Which cubic operators a lower bound can do without

Example 1: germene, in 3-21G

Germene (CH₄Ge, SMILES C=[GeH2]). Its nuclei are fixed at these points, in Å:
C −1.465 0.092 0
Ge 0.329 −0.028 0
H3 −2.015 −0.111 −0.906
H4 −2.015 −0.111 0.906
H5 1.147 0.289 −1.221
H6 1.147 0.289 1.221
We keep 12 electrons in 24 localized RHF/3-21G orbitals, and freeze 30 core electrons. Filled in Hartree–Fock: 1 = σ(C–Ge), 2 = π(C–Ge), 3 = σ(C–H3), 4 = σ(C–H4), 5 = σ(Ge–H5), 6 = σ(Ge–H6). Empty: 7 = σ*(C–Ge), 8 = π*(C–Ge), 9 = σ*(C–H3), 10 = σ*(C–H4), 11 = σ*(Ge–H5), 12 = σ*(Ge–H6). Outer (empty, and beyond the valence shells): 13–16 = s, px, py, pz on C; 17–20 = s, px, py, pz on Ge; 21 = s on H3; 22 = s on H4; 23 = s on H5; 24 = s on H6.

H is the Hamiltonian in these orbitals, defined by its integrals rounded to doubles, and E₀ is its lowest singlet energy, in this finite basis and not the continuum. Energies are in millihartree, measured from the Hartree–Fock energy, rounded to −2105.23102 hartree. Hartree–Fock means the solution that our iterations reach, which need not be the lowest. Bounds are proved, rounding errors included, and other numbers are only computed. The bounds are rounded outwards, and the windows between them come from the printed numbers. A solve can stop short of its optimum, usually by under 0.1 millihartree, so two solves of the same program can differ slightly.

A lower bound L comes from a semidefinite program that writes H − L as a sum of squares, plus terms that vanish at this electron number and spin. The P, Q and G conditions supply the squares O†O in which O is a sum of terms a_p a_q (P), of terms a†_p a†_q (Q), or of terms a†_p a_q and a constant (G). The T2′ condition supplies (C + u)†(C + u) + (C + v)(C + v)†, whose three-body parts cancel. Here C is a sum of cubic terms a†_p a_q a_r, and u and v are sums of single annihilators. We use the doublet part of T2′, in which C has spin ½ and is a sum of terms E_pq a_r, where E_pq = a†_p↑ a_q↑ + a†_p↓ a_q↓. The dual program minimizes the energy over one- and two-electron density matrices that give the vanishing terms a zero mean and no allowed square a negative one. No real state need have these relaxed density matrices. A square's mean is a quadratic form in its coefficients, so each condition says that this form's matrix has no negative eigenvalue. To write it, we normal-order the terms with respect to Hartree–Fock, and count distinct products of spin-orbital operators as orthonormal.

An upper bound comes from a trial state, for which we try two or more choices of orbitals and starting point, suggested by a rough solve with T2′, and keep the most promising. Apart from the bound, we compute the state's second-order perturbation correction, from a random sample of its terms if there are too many to sum.

A selected-CI trial state of about 1 million determinants in localized orbitals gives E₀ ≤ −189.5, and second-order perturbation theory would lower its energy by 0.71. P, Q and G give E₀ ≥ −242.3, so the window between the bounds is 52.8 wide.

The whole T2′ matrix has rows for 24³ = 13824 index triples pqr. It gives E₀ ≥ −191.8, a window of 2.3. We now shrink it. Each round tries removing each of several sets of triples, solves again, and keeps the removal that loses least per triple. We stop after 11 rounds, or sooner if we have lost 40% of the whole matrix's gain or have fewer than four candidates.

We sort the orbitals into classes: π = 2 (filled π); Π = 8 (empty π); f = 1, 3–6 (other filled); e = 7, 9–12 (other empty valence); o = 13–24 (outer). A pattern such as o†πo stands for the terms a†_p a_q a_r with p in o, one of q and r in π and the other in o, and ∗ is any orbital.

Two measures of a set come from the present certificate, before any new solve. Its weight is its share of the squared coefficients of all the cubic terms. Its deletion cost is the mean that the squares would have at the relaxed density matrices, where they now vanish, if we just deleted those terms.

We consider the patterns with at most one ∗. A round's candidates are those that hold between 5% and 60% of the remaining triples, counting as one any that would remove the same triples. We measure them all, or a random 50 if there are more. If there are more than eight, we try the five with the lowest ratio of deletion cost to (triples removed)^1.5, and three others at random.

Round 1, with 13824 triples. We try 8 of the 18 candidates.
set | triples | weight | deletion cost
f†o∗ | 2160 | 1.9% | 14.7
e†e∗ | 1075 | 15% | 9.6
e†oo | 720 | 0.4% | 0.14
o†eo | 1440 | 13% | 0.77
o†e∗ | 2580 | 21% | 3.4
o†oo | 1728 | 3.4% | 0.21
o†o∗ | 5184 | 45% | 3.7
∗†eo | 2880 | 15% | 11.9
Losses (here and below, from the unrounded bounds), smallest first: e†oo 0.10, o†oo 0.13, o†eo 0.36, o†e∗ 1.6, f†o∗ 1.9, ∗†eo 1.9, o†o∗ 2.4, e†e∗ 3.7.
We remove o†oo, which leaves E₀ ≥ −191.9, a window of 2.4.

Round 2, with 12096 triples. We try 8 of the 17 candidates.
set | triples | weight | deletion cost
f†f∗ | 1075 | 13% | 9.8
e†oo | 720 | 0.3% | 0.08
o†fo | 1440 | 22% | 1.8
o†eo | 1440 | 13% | 0.67
o†e∗ | 2580 | 21% | 3.3
o†o∗ | 3456 | 45% | 3.5
∗†fo | 2880 | 31% | 6.6
∗†eo | 2880 | 14% | 10.0
Losses, smallest first: e†oo 0.08, o†eo 0.33, o†fo 0.99, o†e∗ 1.7, ∗†eo 1.8, ∗†fo 2.1, o†o∗ 2.3, f†f∗ 4.4.
We remove e†oo, which leaves E₀ ≥ −192.0, a window of 2.5.

Round 3, with 11376 triples. We try 8 of the 25 candidates.
set | triples | weight | deletion cost
f†f∗ | 1075 | 14% | 9.9
f†oo | 720 | 0.1% | 3.4
o†fo | 1440 | 23% | 2.0
o†eo | 1440 | 11% | 0.84
o†e∗ | 2580 | 20% | 3.5
o†o∗ | 3456 | 44% | 3.7
∗†Πo | 576 | 5.7% | 4.2
∗†fo | 2880 | 32% | 6.1
Losses, smallest first: o†eo 0.34, f†oo 0.62, ∗†Πo 0.68, o†fo 1.0, o†e∗ 2.1, ∗†fo 2.1, o†o∗ 2.4, f†f∗ 4.4.
We remove o†eo, which leaves E₀ ≥ −192.3, a window of 2.8.

Round 4, with 9936 triples. We try 8 of the 26 candidates.
set | triples | weight | deletion cost
f†fo | 600 | 0.5% | 0.25
f†f∗ | 1075 | 15% | 9.5
e†eo | 600 | 0.8% | 0.31
o†π∗ | 564 | 7.4% | 9.0
o†fo | 1440 | 30% | 2.4
o†o∗ | 2016 | 40% | 3.5
∗†ff | 600 | 10% | 67.8
∗†fo | 2880 | 39% | 5.8
Losses, smallest first: f†fo 0.17, e†eo 0.23, o†fo 1.3, o†o∗ 2.0, ∗†fo 2.8, o†π∗ 3.3, f†f∗ 4.5, ∗†ff 6.3.
We remove f†fo, which leaves E₀ ≥ −192.5, a window of 3.0.

Round 5, with 9336 triples. We try 8 of the 25 candidates.
set | triples | weight | deletion cost
e†f∗ | 1075 | 23% | 63.1
e†eo | 600 | 0.6% | 0.04
e†e∗ | 1075 | 18% | 11.1
e†o∗ | 1440 | 9.0% | 2.4
o†fo | 1440 | 31% | 2.5
o†e∗ | 1140 | 7.5% | 1.8
o†o∗ | 2016 | 42% | 3.7
∗†πo | 576 | 7.0% | 1.3
Losses, smallest first: e†eo 0.22, ∗†πo 0.70, e†o∗ 0.82, o†fo 1.9, o†e∗ 2.0, o†o∗ 2.7, e†e∗ 4.2, e†f∗ 9.4.
We remove e†eo, which leaves E₀ ≥ −192.7, a window of 3.2.

Round 6, with 8736 triples. We try 8 of the 24 candidates.
set | triples | weight | deletion cost
o†fo | 1440 | 32% | 2.8
o†e∗ | 1140 | 7.3% | 2.1
o†o∗ | 2016 | 42% | 3.9
∗†Πo | 576 | 4.2% | 2.5
∗†fo | 2280 | 40% | 5.9
∗†ee | 600 | 3.3% | 15.3
∗†eo | 840 | 0.2% | 4.0
∗†oo | 1008 | 0.1% | 2.4
Losses, smallest first: ∗†oo 0.67, ∗†Πo 0.67, ∗†eo 1.3, o†fo 1.9, o†e∗ 2.0, ∗†fo 2.7, o†o∗ 2.8, ∗†ee 2.9.
We remove ∗†oo, which leaves E₀ ≥ −193.4, a window of 3.9.

Round 7, with 7728 triples. We try 8 of the 22 candidates.
set | triples | weight | deletion cost
f†e∗ | 1075 | 2.6% | 14.4
o†fe | 600 | 3.7% | 0.93
o†fo | 1440 | 38% | 4.1
o†f∗ | 2580 | 43% | 28.8
o†e∗ | 1140 | 6.7% | 1.8
o†o∗ | 2016 | 48% | 5.5
∗†ff | 600 | 9.2% | 71.9
∗†fo | 2280 | 47% | 8.1
Losses, smallest first: o†fe 1.6, o†e∗ 2.4, o†fo 3.4, f†e∗ 4.7, o†o∗ 4.7, ∗†fo 4.8, ∗†ff 8.6, o†f∗ 13.6.
We remove ∗†fo, which leaves E₀ ≥ −198.2, a window of 8.7.

Round 8, with 5448 triples. We try 8 of the 22 candidates.
set | triples | weight | deletion cost
f†o∗ | 840 | 0.1% | 2.1
o†πo | 288 | 17% | 1.4
o†π∗ | 564 | 19% | 10.7
o†ff | 300 | 0.8% | 16.5
o†fe | 600 | 4.3% | 0.97
o†ee | 300 | 3.6% | 0.40
o†e∗ | 1140 | 12% | 2.2
∗†eo | 840 | 0.2% | 2.3
Losses, smallest first: o†ee 0.50, o†πo 1.2, f†o∗ 1.7, ∗†eo 1.7, o†fe 2.0, o†e∗ 3.3, o†π∗ 7.5, o†ff 7.5.
We remove o†ee, which leaves E₀ ≥ −198.7, a window of 9.2.

Round 9, with 5148 triples. We try 8 of the 21 candidates.
set | triples | weight | deletion cost
f†f∗ | 475 | 30% | 15.0
f†o∗ | 840 | 0.2% | 2.0
e†f∗ | 475 | 12% | 51.6
o†Πo | 288 | 8.5% | 0.52
o†fe | 600 | 4.3% | 0.86
o†f∗ | 1140 | 5.9% | 23.8
o†e∗ | 840 | 8.3% | 1.6
∗†eo | 840 | 0.2% | 2.2
Losses, smallest first: o†Πo 0.43, f†o∗ 1.7, ∗†eo 1.7, o†fe 1.9, o†e∗ 2.7, f†f∗ 6.3, o†f∗ 12.2, e†f∗ 12.6.
We remove o†Πo, which leaves E₀ ≥ −199.1, a window of 9.6.

Round 10, with 4860 triples. We try 8 of the 21 candidates.
set | triples | weight | deletion cost
f†eo | 600 | 0.1% | 1.7
f†o∗ | 840 | 0.2% | 2.1
e†f∗ | 475 | 13% | 51.7
e†e∗ | 475 | 20% | 7.8
o†fe | 600 | 4.9% | 0.94
o†e∗ | 840 | 8.3% | 1.6
∗†fe | 1200 | 19% | 6.9
∗†eo | 840 | 0.2% | 2.3
Losses, smallest first: f†eo 1.4, ∗†eo 1.7, f†o∗ 1.7, o†fe 1.9, o†e∗ 2.7, e†e∗ 3.8, ∗†fe 6.9, e†f∗ 12.8.
We remove ∗†eo, which leaves E₀ ≥ −200.8, a window of 11.3.

Round 11, with 4020 triples. We try 8 of the 28 candidates.
set | triples | weight | deletion cost
f†o∗ | 240 | 0.1% | 0.28
e†fe | 250 | 9.7% | 4.4
e†o∗ | 240 | 2.4% | 0.22
o†π∗ | 564 | 24% | 10.6
o†fe | 600 | 6.4% | 1.2
o†e∗ | 840 | 9.8% | 2.0
∗†Πf | 240 | 3.0% | 4.5
∗†fe | 1200 | 21% | 7.9
Losses, smallest first: f†o∗ 0.31, e†o∗ 0.33, o†fe 2.2, e†fe 2.5, o†e∗ 3.2, ∗†Πf 4.1, ∗†fe 7.6, o†π∗ 8.6.
We remove f†o∗, which leaves E₀ ≥ −201.1, a window of 11.6.

Of the 50.5 that the whole matrix gains over P, Q and G, 63% of the triples keep 98%, 56% of the triples keep 97% and 27% of the triples keep 82%.

Example 2: selenoformaldehyde with its C–H4 bond stretched to 1.25 Å, in 3-21G

The definitions and methods carry over from above, with every symbol now referring to this example.

Selenoformaldehyde (CH₂Se, SMILES C=[Se]), with its C–H4 bond stretched from 1.08 to 1.25 Å. Its nuclei are fixed at these points, in Å:
C −0.027 1.378 0
Se 0.003 −0.361 0
H3 −0.954 1.935 0
H4 1.022 2.058 0
We keep 12 electrons in 20 localized RHF/3-21G orbitals, and freeze 30 core electrons. Filled in Hartree–Fock: 1 = σ(C–Se), 2 = πz(C–Se), 3 = σ(C–H3), 4 = σ(C–H4), 5 = s(Se), 6 = p(Se). Empty: 7 = σ*(C–Se), 8 = πz*(C–Se), 9 = σ*(C–H3), 10 = σ*(C–H4). Outer (empty, and beyond the valence shells): 11–14 = s, px, py, pz on C; 15–18 = s, px, py, pz on Se; 19 = s on H3; 20 = s on H4.

Energies are in millihartree, measured from the Hartree–Fock energy, rounded to −2427.23401 hartree.

A selected-CI trial state of about 1 million determinants in localized orbitals gives E₀ ≤ −175.6, and second-order perturbation theory would lower its energy by 0.14. P, Q and G give E₀ ≥ −223.9, so the window between the bounds is 48.3 wide.

The whole T2′ matrix has rows for 20³ = 8000 index triples pqr. It gives E₀ ≥ −177.2, a window of 1.6. We now shrink it.

We sort the orbitals into classes: π = 2 (filled π); Π = 8 (empty π); f = 1, 3–6 (other filled); e = 7, 9–20 (other empty). A pattern such as e†πe stands for the terms a†_p a_q a_r with p in e, one of q and r in π and the other in e, and ∗ is any orbital.

We consider the patterns with at most one ∗.

Round 1, with 8000 triples. We try 8 of the 15 candidates.
set | triples | weight | deletion cost
f†fe | 650 | 5.8% | 2.8
f†f∗ | 875 | 16% | 7.0
f†ee | 845 | 1.1% | 30.9
e†fe | 1690 | 36% | 10.6
e†ee | 2197 | 22% | 3.3
e†e∗ | 4563 | 72% | 16.3
∗†fe | 2600 | 42% | 13.6
∗†ee | 3380 | 23% | 36.4
Losses (here and below, from the unrounded bounds), smallest first: e†ee 0.94, f†fe 1.1, f†ee 3.0, e†fe 3.0, ∗†ee 4.2, f†f∗ 4.7, ∗†fe 7.0, e†e∗ 9.1.
We remove e†ee, which leaves E₀ ≥ −178.1, a window of 2.5.

Round 2, with 5803 triples. We try 8 of the 19 candidates.
set | triples | weight | deletion cost
Π†e∗ | 351 | 1.7% | 1.6
f†fe | 650 | 2.4% | 0.92
f†f∗ | 875 | 17% | 7.0
e†πe | 338 | 5.6% | 0.84
e†f∗ | 2275 | 61% | 75.1
e†e∗ | 2366 | 72% | 16.3
∗†πe | 520 | 6.3% | 2.2
∗†fe | 2600 | 62% | 14.5
Losses, smallest first: Π†e∗ 0.64, e†πe 0.93, f†fe 0.98, ∗†πe 1.5, f†f∗ 5.3, e†e∗ 8.1, ∗†fe 9.7, e†f∗ 15.8.
We remove f†fe, which leaves E₀ ≥ −179.1, a window of 3.5.

Round 3, with 5153 triples. We try 8 of the 17 candidates.
set | triples | weight | deletion cost
Π†e∗ | 351 | 1.5% | 1.9
f†e∗ | 1105 | 0.7% | 19.4
e†πe | 338 | 4.6% | 1.1
e†fe | 1690 | 62% | 16.4
e†e∗ | 2366 | 75% | 19.3
∗†πe | 520 | 5.3% | 2.4
∗†Πe | 520 | 8.4% | 12.2
∗†fe | 1950 | 63% | 16.6
Losses, smallest first: Π†e∗ 0.75, e†πe 0.99, ∗†πe 1.5, ∗†Πe 2.6, f†e∗ 5.4, e†fe 8.4, ∗†fe 8.7, e†e∗ 10.4.
We remove Π†e∗, which leaves E₀ ≥ −179.8, a window of 4.2.

Round 4, with 4802 triples. We try 8 of the 16 candidates.
set | triples | weight | deletion cost
e†πe | 338 | 5.0% | 1.0
e†Πe | 338 | 9.4% | 2.2
e†fe | 1690 | 63% | 17.1
e†f∗ | 2275 | 65% | 75.3
e†e∗ | 2366 | 77% | 21.1
∗†πe | 494 | 5.2% | 1.4
∗†ff | 500 | 12% | 52.6
∗†fe | 1820 | 63% | 17.2
Losses, smallest first: e†πe 1.0, e†Πe 1.3, ∗†πe 1.5, e†fe 8.6, ∗†fe 8.7, e†e∗ 11.2, ∗†ff 11.9, e†f∗ 20.3.
We remove e†πe, which leaves E₀ ≥ −180.8, a window of 5.2.

Round 5, with 4464 triples. We try 8 of the 14 candidates.
set | triples | weight | deletion cost
f†ee | 845 | 0.5% | 14.2
e†Πe | 338 | 11% | 3.0
e†ff | 325 | 1.5% | 46.2
e†fe | 1690 | 63% | 17.1
e†e∗ | 2028 | 75% | 20.0
∗†Πe | 494 | 11% | 12.7
∗†fe | 1820 | 64% | 17.2
∗†ee | 1014 | 0.5% | 15.1
Losses, smallest first: e†Πe 1.6, f†ee 5.2, ∗†Πe 5.3, ∗†ee 5.6, e†fe 8.6, ∗†fe 8.9, e†ff 10.0, e†e∗ 10.2.
We remove e†Πe, which leaves E₀ ≥ −182.5, a window of 6.9.

Round 6, with 4126 triples. We try 8 of the 10 candidates.
set | triples | weight | deletion cost
f†f∗ | 225 | 16% | 7.5
f†ee | 845 | 0.5% | 14.3
f†e∗ | 1105 | 0.6% | 17.0
e†ff | 325 | 1.6% | 45.9
e†fe | 1690 | 76% | 19.1
e†f∗ | 2275 | 79% | 73.8
∗†fe | 1820 | 76% | 19.1
∗†ee | 1014 | 0.5% | 15.1
Losses, smallest first: f†f∗ 4.8, f†ee 5.3, ∗†ee 5.7, f†e∗ 6.5, e†fe 8.6, ∗†fe 8.8, e†ff 10.2, e†f∗ 20.0.
We remove ∗†fe, which leaves E₀ ≥ −191.3, a window of 15.7.

Round 7, with 2306 triples. We try 8 of the 22 candidates.
set | triples | weight | deletion cost
π†ee | 169 | 0.5% | 1.4
f†πe | 130 | 0.6% | 0.15
f†π∗ | 195 | 6.7% | 0.85
f†ee | 845 | 6.8% | 22.5
f†e∗ | 1105 | 8.3% | 25.6
e†πf | 130 | 1.8% | 5.6
e†π∗ | 169 | 4.6% | 7.0
∗†πe | 156 | 1.9% | 0.37
Losses, smallest first: f†πe 0.16, ∗†πe 0.47, f†π∗ 1.1, π†ee 1.6, e†πf 3.7, e†π∗ 4.4, f†ee 9.5, f†e∗ 10.3.
We remove f†πe, which leaves E₀ ≥ −191.5, a window of 15.9.

Round 8, with 2176 triples. We try 8 of the 19 candidates.
set | triples | weight | deletion cost
π†ee | 169 | 0.5% | 1.4
π†e∗ | 221 | 3.7% | 7.5
f†f∗ | 225 | 43% | 2.6
f†ee | 845 | 6.8% | 22.3
f†e∗ | 975 | 7.7% | 25.2
e†f∗ | 585 | 18% | 40.7
∗†ff | 500 | 47% | 36.0
∗†ee | 1014 | 7.2% | 23.8
Losses, smallest first: π†ee 1.6, f†f∗ 5.2, π†e∗ 6.0, f†ee 9.5, ∗†ee 10.0, f†e∗ 10.2, e†f∗ 11.5, ∗†ff 13.6.
We remove π†ee, which leaves E₀ ≥ −193.1, a window of 17.5.

Round 9, with 2007 triples. We try 8 of the 16 candidates.
set | triples | weight | deletion cost
f†Πe | 130 | 0.8% | 2.5
f†ff | 125 | 35% | 2.4
f†f∗ | 225 | 44% | 2.9
f†ee | 845 | 6.0% | 20.7
f†e∗ | 975 | 6.8% | 23.2
e†Πf | 130 | 5.9% | 1.7
e†Π∗ | 169 | 9.5% | 2.2
e†f∗ | 585 | 18% | 44.4
Losses, smallest first: f†Πe 1.3, e†Πf 2.8, e†Π∗ 3.4, f†ff 4.8, f†f∗ 5.4, f†ee 8.4, f†e∗ 9.0, e†f∗ 12.8.
We remove f†e∗, which leaves E₀ ≥ −202.0, a window of 26.4.

Of the 46.7 that the whole matrix gains over P, Q and G, 73% of the triples keep 98%, 52% of the triples keep 89% and 13% of the triples keep 47%.

Example 3: selenoformaldehyde with the three bonds at C each 32° out of plane, in 3-21G

The definitions and methods carry over from above, with every symbol now referring to this example.

Selenoformaldehyde (CH₂Se, SMILES C=[Se]), with the three bonds at C each 32° out of plane. Its nuclei are fixed at these points, in Å:
C 1.243 0.65 0
Se −0.317 −0.117 0
H3 1.668 0.031 −0.778
H4 1.668 0.031 0.778
We keep 12 electrons in 20 localized RHF/3-21G orbitals, and freeze 30 core electrons. Filled in Hartree–Fock: 1 = σ(C–Se), 2 = π(C–Se), 3 = σ(C–H3), 4 = σ(C–H4), 5 = s(Se), 6 = pz(Se). Empty: 7 = σ*(C–Se), 8 = π*(C–Se), 9 = σ*(C–H3), 10 = σ*(C–H4). Outer (empty, and beyond the valence shells): 11–14 = s, px, py, pz on C; 15–18 = s, px, py, pz on Se; 19 = s on H3; 20 = s on H4.

Energies are in millihartree, measured from the Hartree–Fock energy, rounded to −2427.13053 hartree.

A selected-CI trial state of about 1 million determinants in natural orbitals gives E₀ ≤ −187.4, and second-order perturbation theory would lower its energy by 0.25. P, Q and G give E₀ ≥ −237.3, so the window between the bounds is 49.9 wide.

The whole T2′ matrix has rows for 20³ = 8000 index triples pqr. It gives E₀ ≥ −189.3, a window of 1.9. We now shrink it.

We sort the orbitals into classes: n = 5, 6 (filled, on one atom); f = 1–4 (other filled); e = 7–20 (empty). A pattern such as e†ne stands for the terms a†_p a_q a_r with p in e, one of q and r in n and the other in e.

We consider the patterns with a class for every index.

Round 1, with 8000 triples.
set | triples | weight | deletion cost
f†fe | 448 | 6.3% | 6.0
f†ee | 784 | 2.3% | 59.4
e†ne | 784 | 11% | 2.3
e†fe | 1568 | 31% | 16.6
e†ee | 2744 | 31% | 5.8
Losses (here and below, from the unrounded bounds), smallest first: e†ne 1.8, f†fe 2.0, e†ee 2.6, f†ee 4.0, e†fe 5.4.
We remove e†ee, which leaves E₀ ≥ −191.8, a window of 4.4.

Round 2, with 5256 triples.
set | triples | weight | deletion cost
n†ee | 392 | 0.2% | 4.3
f†fe | 448 | 5.1% | 5.4
f†ee | 784 | 1.0% | 26.1
e†ne | 784 | 17% | 3.4
e†fe | 1568 | 58% | 21.6
Losses, smallest first: n†ee 1.3, f†fe 2.4, e†ne 3.3, f†ee 4.3, e†fe 10.3.
We remove n†ee, which leaves E₀ ≥ −193.1, a window of 5.7.

Round 3, with 4864 triples.
set | triples | weight | deletion cost
f†fe | 448 | 5.2% | 5.3
f†ee | 784 | 0.7% | 21.7
e†ne | 784 | 18% | 4.4
e†fe | 1568 | 55% | 22.4
Losses, smallest first: f†fe 2.5, f†ee 4.1, e†ne 4.2, e†fe 10.8.
We remove f†ee, which leaves E₀ ≥ −197.2, a window of 9.8.

Round 4, with 4080 triples.
set | triples | weight | deletion cost
n†fe | 224 | 0.9% | 0.48
f†ne | 224 | 1.6% | 3.5
f†fe | 448 | 9.3% | 12.7
e†nf | 224 | 0.5% | 15.0
e†ne | 784 | 17% | 5.1
e†ff | 224 | 2.2% | 70.4
e†fe | 1568 | 53% | 26.8
Losses, smallest first: n†fe 0.43, f†ne 0.61, f†fe 3.5, e†ne 4.6, e†nf 8.4, e†fe 13.9, e†ff 15.9.
We remove n†fe, which leaves E₀ ≥ −197.6, a window of 10.2.

Round 5, with 3856 triples.
set | triples | weight | deletion cost
f†ne | 224 | 1.7% | 3.7
f†fe | 448 | 9.4% | 13.0
e†nf | 224 | 0.5% | 14.7
e†ne | 784 | 18% | 5.4
e†ff | 224 | 2.2% | 70.2
e†fe | 1568 | 54% | 26.7
Losses, smallest first: f†ne 0.67, f†fe 3.6, e†ne 4.9, e†nf 9.0, e†fe 14.2, e†ff 16.0.
We remove f†ne, which leaves E₀ ≥ −198.3, a window of 10.9.

Round 6, with 3632 triples.
set | triples | weight | deletion cost
f†fe | 448 | 9.2% | 14.2
e†nf | 224 | 0.3% | 10.4
e†ne | 784 | 15% | 4.1
e†ff | 224 | 2.2% | 69.6
e†fe | 1568 | 56% | 27.5
Losses, smallest first: f†fe 4.1, e†ne 5.0, e†nf 10.1, e†fe 15.2, e†ff 16.5.
We remove e†ne, which leaves E₀ ≥ −203.3, a window of 15.9.

Round 7, with 2848 triples.
set | triples | weight | deletion cost
f†fe | 448 | 12% | 15.7
e†nf | 224 | 0.3% | 8.6
e†ff | 224 | 2.7% | 70.3
e†fe | 1568 | 65% | 28.5
Losses, smallest first: f†fe 4.5, e†nf 9.3, e†fe 14.8, e†ff 16.5.
We remove e†fe, which leaves E₀ ≥ −218.1, a window of 30.7.

Of the 48.0 that the whole matrix gains over P, Q and G, 61% of the triples keep 92% and 16% of the triples keep 40%.